Quantum bond vibrations in a C₁₈H₁₄ skeleton with three six-membered rings

In a Su–Schrieffer–Heeger model without Coulomb terms, 18 π electrons in all, each of spin ½, move on 18 carbon atoms, bonded along 1–2–3–4–5–6–7–8–9–10–11–12–3, 4–9, 11–13–14–15–16–17–18–13. The one-electron matrix h has −t on each of the 20 bonds, and each t is the coordinate of its own untruncated oscillator, with the potential (t − 1)²/κ and the quantum ω. In units of an unstrained bond's hopping, κ = 0.6 and ω = 0.1. Enclose the ground energy E, counted from the free oscillators' zero-point energy.

Bounds are rounded outwards (lower ones down, upper ones up), and both terms of a bond's energy are rounded so as to lower it. The tables' gaps come from the printed numbers.

At t = 1, det(x + h) = (x − 1)²(x + 1)²(x² − 3)(x¹² − 15x¹⁰ + 81x⁸ − 194x⁶ + 209x⁴ − 91x² + 12). The occupied Hückel levels are −2.429, −2.115, −1.732, −1.553, −1.181, −1.000, −1.000, −0.768, −0.479, which give −24.514. A Lewis structure that doubles 1–2, 3–12, 4–9, 5–6, 7–8, 10–11, 13–18, 14–15, 16–17, at t = 1.6, gives E ≤ −9·2.6 = −23.4.

At any geometry the electrons' energy is at least −tr|X|, with X = h − μ, and tr|X| ≤ tr(A + XA⁻¹X)/2 for every matrix A > 0. That is quadratic in the t's, so H lies above a set of softened harmonic oscillators. For μ = 0 and a diagonal A, each atom adds −A/2. A bond gains −ct², with c the mean of 1/A on its two atoms, and its ground energy is −c/(1 − κc) + (ω/2)(√(1 − κc) − 1).
A = 2.1, as in McClelland's bound, gives E ≥ −18·1.05 − 20(0.6667 + 0.0078) = −32.39. Better, take A = 1.5 on the one atom with one bond, 2 on the twelve atoms with two bonds and 2.4 on the five atoms with three bonds:
one bond of type 1–2: c = 7/12, 1 − κc = 13/20, energy −0.8975 − 0.0097
seven bonds of type 2–2: c = 1/2, 1 − κc = 7/10, energy −0.7143 − 0.0082
nine bonds of type 2–3: c = 11/24, 1 − κc = 29/40, energy −0.6322 − 0.0075
three bonds of type 3–3: c = 5/12, 1 − κc = 3/4, energy −0.5556 − 0.0067
So E ≥ −(1·1.5 + 12·2 + 5·2.4)/2 − 1·0.9072 − 7·0.7225 − 9·0.6397 − 3·0.5623 = −32.1589.

From above, relaxing the bonds to t = 1 + κp, with p the bond order, moves the levels to −3.26, −2.89, −2.39, −2.11, −1.59, −1.45, −1.41, −1.10, −0.75, at an elastic cost of 4.704. From the unrounded levels, that determinant gives E ≤ −29.194, and mixing in states with one phonon and one electron–hole pair gives E ≤ −29.247 (40 ms). The unrounded levels' HOMO–LUMO gap goes from 0.958 to 1.506. The tables give upper minus lower bound relative to the upper bound's gain over Hückel, here 4.733. The choice A = |X|, with μ at the Fermi level, makes the inequality exact at one geometry. At the relaxed one its diagonal is 1.45, 1.89, 2.08, 2.10, 1.81, 1.85, 1.86, 1.79, 2.16, 1.71, 2.12, 1.75, 2.12, 1.82, 1.87, 1.84, 1.87, 1.82. The first two rows are worked above, and each later bound is a separate certificate with a full matrix A.
A | E ≥ | gap
a number | −32.39 | 66%
by number of bonds | −32.1589 | 62%
|X| with every t ≈ 1.37 | −29.535 | 6.1%
|X| at the relaxed geometry | −29.410 | 3.4%
optimized (10 ms) | −29.408 | 3.4%

At the relaxed geometry the comparison potential touches the true one and is convex, so for classical nuclei that geometry is the global minimum (to 10⁻⁶ in energy). The optimized A leaves frequencies of 0.71 to 0.86 times ω. Against the determinant it loses 0.214, 0.71% of that in the potential's minimum and 99.29% in zero-point energy, while the phonon admixture gains 0.053. Uncertified:
bonds | Hückel p | relaxed t | mean t in the lower bound
1–2 | 0.90 | 1.56 | 1.55
2–3 | 0.42 | 1.22 | 1.22
3–4 | 0.50 | 1.30 | 1.30
3–12 | 0.67 | 1.42 | 1.42
4–5 | 0.57 | 1.33 | 1.33
4–9 | 0.52 | 1.32 | 1.32
5–6 | 0.71 | 1.44 | 1.44
6–7 | 0.61 | 1.35 | 1.35
7–8 | 0.72 | 1.45 | 1.44
8–9 | 0.55 | 1.32 | 1.32
9–10 | 0.56 | 1.33 | 1.33
10–11 | 0.66 | 1.42 | 1.41
11–12 | 0.58 | 1.33 | 1.33
11–13 | 0.37 | 1.20 | 1.20
13–14, 13–18 | 0.62 | 1.38 | 1.37
14–15, 17–18 | 0.68 | 1.41 | 1.40
15–16, 16–17 | 0.66 | 1.40 | 1.39

one change | range of relaxed t | E ≥, relaxed A | E ≥, optimized A | E ≤ | gap
ω = 0.03 | as above | −29.259 | −29.259 | −29.211 | 1.0%
ω = 0.3 | as above | −29.838 | −29.825 | −29.340 | 10%
ω = 0.5 | as above | −30.267 | −30.232 | −29.419 | 17%
ω = 1 | as above | −31.339 | −31.209 | −29.579 | 32%
κ = 0.1 | 1.04 to 1.09 | −25.334 | −25.334 | −25.302 | 4.1%
κ = 0.2 | 1.07 to 1.18 | −26.152 | −26.152 | −26.090 | 3.9%
κ = 0.3 | 1.10 to 1.27 | −26.968 | −26.967 | −26.879 | 3.7%
κ = 1.2 | 1.35 to 2.14 | −34.279 | −34.276 | −34.000 | 2.9%
κ = 1.5 | 1.42 to 2.43 | −36.714 | −36.710 | −36.387 | 2.7%